A band-filling lower bound for the Kondo lattice model on the cross-linked ladder at n = 7/8

Spin-½ electrons move on an infinite one-dimensional lattice with sites A and B in each cell. Each site i also has a localized spin ½, labelled i′. Each cell's bonds, with the far end's cell offset in brackets, are of three types:
  α (legs): A–A(1), B–B(1), with t = 1
  β (rungs): A–B, with t = 0.7
  γ (diagonals): A–B(1), B–A(1), with t = 0.5
Each site has five bonds.

  H = −Σ_bonds t T_ij + Σ_sites J_K S_i·S_i′,

with T_ij = Σ_σ (c†_iσ c_jσ + h.c.), n_i = n_i↑ + n_i↓ and S_i the spin at i. Here J_K = 1.5. There are n = 7/8 electrons per site, or 7/4 per cell, and e is the ground-state energy per site. How well does Pauli's principle for composite fermions bound e?

Bounds are rounded outwards (lower ones down, upper ones up). Gaps and percentages come from the printed numbers.

All sites are equivalent, so a ground state averaged over lattice symmetries and spin rotations has ⟨n_iσ⟩ = 7/16. Let F_i = (S_i′·σ)c_i, with σ the Pauli matrices, and y = S_i·S_i′. Summed over spin, c†F = 2y and F†F = (3/4)n_i − 2y. The mean anticommutators are 1 for c and 3/4 − 2⟨y⟩ for F, with no cross term, and ⟨y⟩ ≥ −21/32 makes the latter at most 33/16. For any μ and λ, H − (μ − 3λ/4)N is a quadratic form in (c, F), and each level ε of the hopping matrix gives it the block [[ε − μ, 0.375 + λ/2], [0.375 + λ/2, λ]]. Since 0 ≤ A†A ≤ {A, A†} for any sum A of these operators, the matching block of occupations lies between 0 and diag(1, 33/16). Its least energy f is the sum of the negative eigenvalues of that diagonal matrix times the form's block. They solve E² − τE + D = 0, with τ the product's trace and D its determinant. With both spins,
  e ≥ 0.875μ − (21/32)λ + 2 avg f(ε),
where avg is the mean over the levels.

At wave number k the levels solve ε² + (4 cos k)ε + 1.01 − 1.4 cos k + 1.5 cos 2k = 0. Let w sum the products of t over the walks of j steps from A to each site. By j:
    1: 1 on A(−1), A(1); 0.7 on B; 0.5 on B(−1), B(1). Σw² = 2.99.
    2: 2.99 on A; 2 on B; 1.4 on B(−1), B(1); 1.25 on A(−2), A(2); 1 on B(−2), B(2); 0.7 on A(−1), A(1). Σw² = 22.9651.
    3: 6.72 on A(−1), A(1); 5.61 on B(−1), B(1); 5.593 on B; 4.2 on A; 2.625 on B(−2), B(2); 2.1 on A(−2), A(2); 1.75 on A(−3), A(3); 1.625 on B(−3), B(3). Σw² ≈ 236.19.
    4: 22.9651 on A; 20.88 on B; 16.072 on B(−1), B(1); 14.336 on A(−1), A(1); 13.925 on A(−2), A(2); 12.94 on B(−2), B(2); 4.9 on B(−3), B(3); 4.55 on A(−3), A(3); 2.5625 on A(−4), A(4); 2.5 on B(−4), B(4). Σw² ≈ 2728.8.
The moment M_j = avg ε^j is (−1)^j w at the start, and M_2j = Σw². These and longer walks give M_1 = 0, M_2 = 2.99, M_3 = −4.2, M_4 = 22.9651, M_5 = −59.36, M_6 ≈ 236.19, M_7 ≈ −744.51 and M_8 ≈ 2728.8. Numbers marked ≈ are rounded from exact fractions, which the later steps use.

A site's |t| add up to 3.7, so x = ε/3.7 lies in [−1, 1], and any polynomial p(x) ≤ f there gives a bound. It suffices that p ≤ 0, p ≤ τ and p² − τp + D ≥ 0, which exact root isolation confirms. The mean of x^j is M_j/3.7^j, shown rounded where it is long.
  μ = −0.4, λ = 0.1: τ = ε + 0.60625, D = 0.20625ε − 297/1024, p = −1.765x² + 1.65x − 0.386, and −133/320 + 2(−0.386 − 1.765 × 0.21841) gives e ≥ −1.9587.
  μ = −0.2, λ = 0.1: τ = ε + 0.40625, D = 0.20625ε − 8481/25600, p = 0.793x⁴ − 0.065x³ − 2.158x² + 1.864x − 0.435, and −77/320 + 2(−0.435 − 2.158 × 0.21841 − 0.065 × (−0.082917) + 0.793 × 0.12254) gives e ≥ −1.8482.
  μ = −0.2, λ = 0.1: τ = ε + 0.40625, D = 0.20625ε − 8481/25600, p = −0.927x⁶ − 0.178x⁵ + 1.848x⁴ − 0.008x³ − 2.443x² + 1.859x − 0.418, and −77/320 + 2(−0.418 − 2.443 × 0.21841 − 0.008 × (−0.082917) + 1.848 × 0.12254 − 0.178 × (−0.085602) − 0.927 × 0.092056) gives e ≥ −1.8298.
For the last, with each entry rounded from its exact value:
ε | τ | D | roots | f | p
−3.7 | −3.294 | −1.094 | −3.598, 0.304 | −3.598 | −3.613
−2.775 | −2.369 | −0.904 | −2.703, 0.334 | −2.703 | −2.721
−1.85 | −1.444 | −0.713 | −1.833, 0.389 | −1.833 | −1.851
−0.925 | −0.519 | −0.522 | −1.027, 0.508 | −1.027 | −1.028
0 | 0.406 | −0.331 | −0.407, 0.813 | −0.407 | −0.418
0.925 | 1.331 | −0.141 | −0.098, 1.430 | −0.098 | −0.099
1.85 | 2.256 | 0.050 | 0.023, 2.234 | 0 | −0.005
2.775 | 3.181 | 0.241 | 0.078, 3.104 | 0 | −0.024
3.7 | 4.106 | 0.432 | 0.108, 3.998 | 0 | −0.267

Upper bounds come from trial states. Uncorrelated sites, filled at random so as to minimize just the on-site terms, have energy −63/64. A Fermi sea among frozen local spins (hardly any net spin) gives e ≤ −1.4339. Matrix-product states of bond dimension 16, 40 and 100 give e ≤ −1.5633, −1.6423 and −1.6637. A gap is the distance from a lower bound to −1.6637, relative to the energy −63/64 + 1.6637 ≈ 0.6793 gained over the uncorrelated sites.

Higher degrees use longer walks:
highest degree allowed | μ | λ | lower bound | gap | seconds
2 | −0.4 | 0.1 | −1.9587 | 43% | 0.2
4 | −0.2 | 0.1 | −1.8482 | 27% | 0.2
6 | −0.2 | 0.1 | −1.8298 | 24% | 0.1
8 | −0.16 | 0.1 | −1.8218 | 23% | 0.2
12 | −0.17 | 0.11 | −1.8157 | 22% | 0.2
16 | −0.16 | 0.11 | −1.8149 | 22% | 0.3
24 | −0.16 | 0.11 | −1.8144 | 22% | 1

Bounding the two parts of H separately gives −1.3884 for the free band (at degree 24) and −63/64 for the on-site term, or −2.3728 together, a gap of 104%. The table's last row closes 79% of that. With λ = 0, which leaves out the identity for F†F, degree 24 gives −1.8723 in place of −1.8144.

Anderson's bound instead spreads one cell of H − μN over equivalent terms of an operator h on the sites A0 B0 A1 B1, numbered from 1, and takes its lowest level over all particle numbers. Sites are named by position, so B1 is site B of cell 1. The best weights, at μ = −0.345, round to
  h = −2(T_13 + T_24)/2 − 0.7(T_12 + T_34)/2 − (T_14 + T_23)/2 + 3(S_1·S_1′ + S_2·S_2′ + S_3·S_3′ + S_4·S_4′)/4 + 0.69(n_1 + n_2 + n_3 + n_4)/4.
With 0, 1, 2, … electrons the lowest levels are about 0.00, −2.01, −3.50, −3.723, −3.723, −2.86, −1.86, −0.33, 1.38. The proved minimum gives e ≥ [−3.7231 − 0.345 × 1.75]/2 ≥ −2.1635. Keeping more decimals of the minimum gives −2.1634.
Below, n varies, and new upper bounds are from mean-field states.
n | separate parts | degree 24 | cluster | upper bound
1/4 | −1.1335 | −0.9539 | −1.0911 | −0.8709
1/2 | −1.8707 | −1.4918 | −1.9213 | −1.3344
3/4 | −2.2315 | −1.7481 | −2.1203 | −1.4255
7/8 | −2.3728 | −1.8144 | −2.1634 | −1.6637
1 | −2.4870 | −1.8478 | −2.2065 | −1.4336
The cluster never beats the degree-24 bound here.

Result: −1.8144 ≤ e ≤ −1.6637, a gap of 22%. The lower bound comes from band filling at degree 24, by a separate certificate that is not shown. The best mean-field energy found, −1.4339, is too high by 0.2298 to 0.3805.